Quantum Max Cut on a graph with 10 vertices and 20 edges

On 10 qubits, hᵢⱼ = (1 − SWAPᵢⱼ)/2 projects on a singlet. Bound the top eigenvalue λ of Σ hᵢⱼ over the 20 edges 1–2, 1–4, 1–8, 2–3, 2–4, 2–8, 2–9, 3–4, 3–6, 4–5, 4–6, 5–6, 5–10, 6–7, 6–10, 7–8, 7–10, 8–9, 8–10, 9–10.

Bounds are rounded outwards (lower ones down, upper ones up). Percentages come from the printed bounds, and the share of λ that the matching achieves is rounded down.

Any state's score bounds λ from below. A maximum cut, {1,3,5,7,9} | {2,4,6,8,10}, misses 2–4, 2–8, 4–6, 6–10, 8–10, and scores 15/2 as a product state. Singlets on the matching 1–8, 2–9, 3–4, 5–10, 6–7 leave 1/4 on the other edges, and score 5 + 15/4 = 8.75.

From above, a star of d edges has Σh ≤ (d+1)/2, so the positive parts of 2⟨h⟩ − 1 form a fractional matching. Its dual, yᵢ + yⱼ ≥ 1 with y = 1/2 on every vertex, gives λ ≤ (20 + 5)/2 = 12.5.

Squares of Hermitian operators are nonnegative, and expand by h² = h and {hᵢⱼ, hᵢₖ} = (hᵢⱼ + hᵢₖ − hⱼₖ)/2. Images are under the 10 symmetries generated by (3 9)(4 8)(5 7)(6 10) and (1 3 5 7 9)(2 4 6 10 8).
  (10 − 5h₁,₂ − 6(h₁,₄ + h₁,₈))² = 100 − 45h₁,₂ − 51(h₁,₄ + h₁,₈) − 15(h₂,₄ + h₂,₈) − 18h₄,₈, weight 3, 5 images
  (8 − 3(h₁,₂ + h₂,₃ + h₂,₄ + h₂,₈ + h₂,₉))² = 64 − 21(h₁,₂ + h₂,₃ + h₂,₄ + h₂,₈ + h₂,₉) − 4.5(h₁,₃ + h₁,₄ + h₁,₈ + h₁,₉ + h₃,₄ + h₃,₈ + h₃,₉ + h₄,₈ + h₄,₉ + h₈,₉), weight 4, 5 images
The weighted sum is ≥ 0, with constant 5×3×100 + 5×4×64 = 2780. Dropping non-edges, each coefficient of −h should reach 255:
  1–2, 3–4, 5–6, 7–10, 8–9: 3×45 + 4×21 + 2×4×4.5 = 255
  10 edges like 1–4: 3×51 + 4×4.5 + 4×21 = 255
  2–4, 2–8, 4–6, 6–10, 8–10: 2×3×15 + 2×4×21 = 258
So λ ≤ 2780/255 < 10.9020.

Diagonalization certifies 9.82614 ≤ λ ≤ 9.82615. Measured from the lower end, the stars are 27% off and these squares 11%. At level k of a hierarchy, a semidefinite program finds the best sum of squares of degree-k polynomials in Paulis or swaps:
  Pauli level 1 (7 moments): λ ≤ 12.8007, 30% off
  swap level 1 (81 moments): λ ≤ 10.0738, 2.5% off
  Pauli level 2 (81 moments, 0.1 s): λ ≤ 9.9119, 0.87% off
  swap level 1 plus products of two edges (377 moments, 0.7 s): λ ≤ 9.82615, <0.001% off

Uncertified ⟨h⟩ at swap level 1 (in brackets, the top eigenstate), for one edge of each symmetry class: 0.52 (0.65) on 1–2, 0.66 (0.63) on 1–4, 0.18 (0.05) on 2–4. The relaxation puts 12.004 on the 36 pairs within {1…8,10}, where a total spin ≥ 1/2 allows (9 − 1)(9 + 3)/8 = 12. That constraint with its symmetry images gains almost nothing.

Total spin 5 scores 0. For each lower total spin S, the top eigenvalue, and its bound from swap level 1 with ⟨hS²⟩ = S(S+1)⟨h⟩ imposed:
  S = 4, irrep [9,1], dimension 10 − 1 = 9: x/2 ≈ 3.360, where x⁴ − 17x³ + 101x² − 245x + 205 = 0; bound 3.470
  S = 3, irrep [8,2], dimension 45 − 10 = 35: 6.284; bound 6.460
  S = 2, irrep [7,3], dimension 120 − 45 = 75: 8.251; bound 8.555
  S = 1, irrep [6,4], dimension 210 − 120 = 90: 9.377; bound 9.753
  S = 0, irrep [5,5], dimension 252 − 210 = 42: 9.826; bound 10.023
Only S = 0 has a bound reaching λ.

By the printed squares alone, the matching achieves 8.75/10.9020 ≥ 80.2% of λ.